Temple and Lehmann bounds for the smeared Cornell potential for bottom–charm mesons in the s wave

In the continuum in three dimensions, H = −0.4∇² + V(r), in GeV and GeV⁻¹, for a reduced mass of 1.25, with V(r) = −0.6 erf(0.5r)/r + 0.18r. Bound the lowest level E with ℓ = 0, using N-term polynomials in r times r e^(−0.8r) or in r² times r e^(−0.175r²) as reduced radial functions. Errors are relative to the kinetic energy.

Bounds are rounded outwards (lower ones down, upper ones up), and Temple's parameter ρ is rounded down. Errors and the gap come from the printed numbers.

Temple's bound, E ≥ ⟨H⟩ − σ²/(ρ − ⟨H⟩) with σ² = ⟨H²⟩ − ⟨H⟩², follows from (H − E)(H − ρ) ≥ 0. It needs a ρ above ⟨H⟩ and no higher than the rest of this sector's spectrum. Interval arithmetic shows V ≥ 1.192 − 0.0010944/sinh²(0.24r) − 1.392401664 sech²(0.24r). That Pöschl–Teller potential, a constant plus 0.4[α²s(s − 1)/sinh²(αr) − α²b(b + 1) sech²(αr)] with α = 0.24, s = 0.95 and b = 7.29, adds 0.4[−α²(b − s − 2n)²] to that constant for n nodes. It therefore has its second level at 1.192 + 0.4[−(0.24·4.34)²] ≈ 0.7580, so take ρ = 0.75. For reference, node counting gives 0.29234816 < E < 0.29234817, with a kinetic energy near 0.219. The tables give the N-term Ritz upper bound, that state's variance and Temple bound, and Lehmann's lower bound. Brackets give errors from the middle of the node count's interval.

For u = r e^(−0.8r), Hu/u = 0.64/r − 0.256 + 0.18r − 0.6 erf(0.5r)/r. ⟨1/r⟩ = 4/5 = 0.8, ⟨r⟩ = 15/8 = 1.875 and ⟨erf(0.5r)/r⟩ ≈ 0.4359043, so ⟨H⟩ ≈ 0.331957. The square is 0.4096/r² − 0.32768/r + 0.295936 − 0.09216r + 0.0324r² − 0.768 erf(0.5r)/r² + 0.3072 erf(0.5r)/r − 0.216 erf(0.5r) + 0.36 erf²(0.5r)/r², so ⟨H²⟩ ≈ 0.524288 − 0.262144 + 0.295936 − 0.172800 + 0.151875 − 0.300764 + 0.133910 − 0.154757 + 0.071601 ≈ 0.287145 and σ² ≈ 0.17695. Temple subtracts 0.17695/0.41804 ≈ 0.4233.
With u normalized and ru added, the matrices of 1, H and H² are S ≈ [[1, 1.875], [1.875, 4.6875]], H ≈ [[0.331957, 0.57387], [0.57387, 2.1014]] and G ≈ [[0.287145, 0.0164943], [0.0164943, 1.44227]]. From the unrounded entries, Ritz's equation is λ² − 1.28464λ + 0.314238 ≈ 0. Lehmann's bound, the best Temple bound in the span, is the root below ρ of det(G − ρH − λ(H − ρS)), here λ² − 6.75978λ + 1.73565 ≈ 0.
N | Ritz | its σ² | its Temple bound | Lehmann
1 | 0.332 (18%) | 0.177 | −0.092 (176%) | −0.092 (176%)
2 | 0.32874 (17%) | 0.11913 | 0.045 (113%) | 0.267 (12%)
3 | 0.2989 (3.0%) | 0.00859 | 0.279 (6.1%) | 0.2886 (1.7%)
4 | 0.29325 (0.41%) | 0.0106 | 0.270 (10%) | 0.2886 (1.7%)
6 | 0.292705 (0.16%) | 0.002565 | 0.2870 (2.4%) | 0.29177 (0.26%)
8 | 0.2923574 (0.0042%) | 0.000248 | 0.29181 (0.25%) | 0.29224 (0.049%)
At N = 8 (2.2 s), the Ritz state's innermost 1% of probability carries 88% of σ², and its outermost 1% carries 2%.

For u = r e^(−0.175r²), Hu/u = 0.42 + 0.18r − 0.049r² − 0.6 erf(0.5r)/r. ⟨r⟩ = 4√35/(7√π) ≈ 1.907309, ⟨r²⟩ = 30/7 ≈ 4.285714 and ⟨erf(0.5r)/r⟩ ≈ 0.4309069, so ⟨H⟩ ≈ 0.2947715. The square is 0.1764 + 0.1512r − 0.00876r² − 0.01764r³ + 0.002401r⁴ − 0.504 erf(0.5r)/r − 0.216 erf(0.5r) + 0.0588r erf(0.5r) + 0.36 erf²(0.5r)/r², so ⟨H²⟩ ≈ 0.1764000 + 0.2883851 − 0.0375429 − 0.1922567 + 0.0735000 − 0.2171771 − 0.1642804 + 0.0935068 + 0.0689481 ≈ 0.0894829 and σ² ≈ 0.0025927. Temple subtracts 0.0025927/0.45523 ≈ 0.005695.
Adding r²u gives S ≈ [[1, 4.28571], [4.28571, 30.6122]], H ≈ [[0.294771, 1.30765], [1.30765, 15.5388]] and G ≈ [[0.0894829, 0.437298], [0.437298, 9.97775]]. From the unrounded entries, Ritz's equation is λ² − 1.090575λ + 0.2344197 ≈ 0. Lehmann's is λ² − 1.29299λ + 0.290439 ≈ 0.
N | Ritz | its σ² | its Temple bound | Lehmann
1 | 0.29478 (1.1%) | 0.00259 | 0.2890 (1.5%) | 0.2890 (1.5%)
2 | 0.29446 (0.96%) | 0.00236 | 0.2892 (1.4%) | 0.2894 (1.3%)
3 | 0.292565 (0.099%) | 0.000457 | 0.29156 (0.36%) | 0.29172 (0.29%)
4 | 0.292456 (0.049%) | 0.0002683 | 0.29186 (0.22%) | 0.29189 (0.21%)
6 | 0.292367 (0.0086%) | 0.0000733 | 0.29220 (0.068%) | 0.29221 (0.063%)
8 | 0.2923538 (0.0026%) | 0.0000312 | 0.292285 (0.029%) | 0.292286 (0.028%)
At N = 8 (2.4 s), the Ritz state's innermost 1% of probability carries 37% of σ², and its outermost 1% carries 9%. The node count's ρ = 0.775 would take Lehmann's bound to 0.292314 (0.016%).

With ρ = 0.75, the tables give at best 0.292286 ≤ E ≤ 0.2923538, a gap of 0.031%.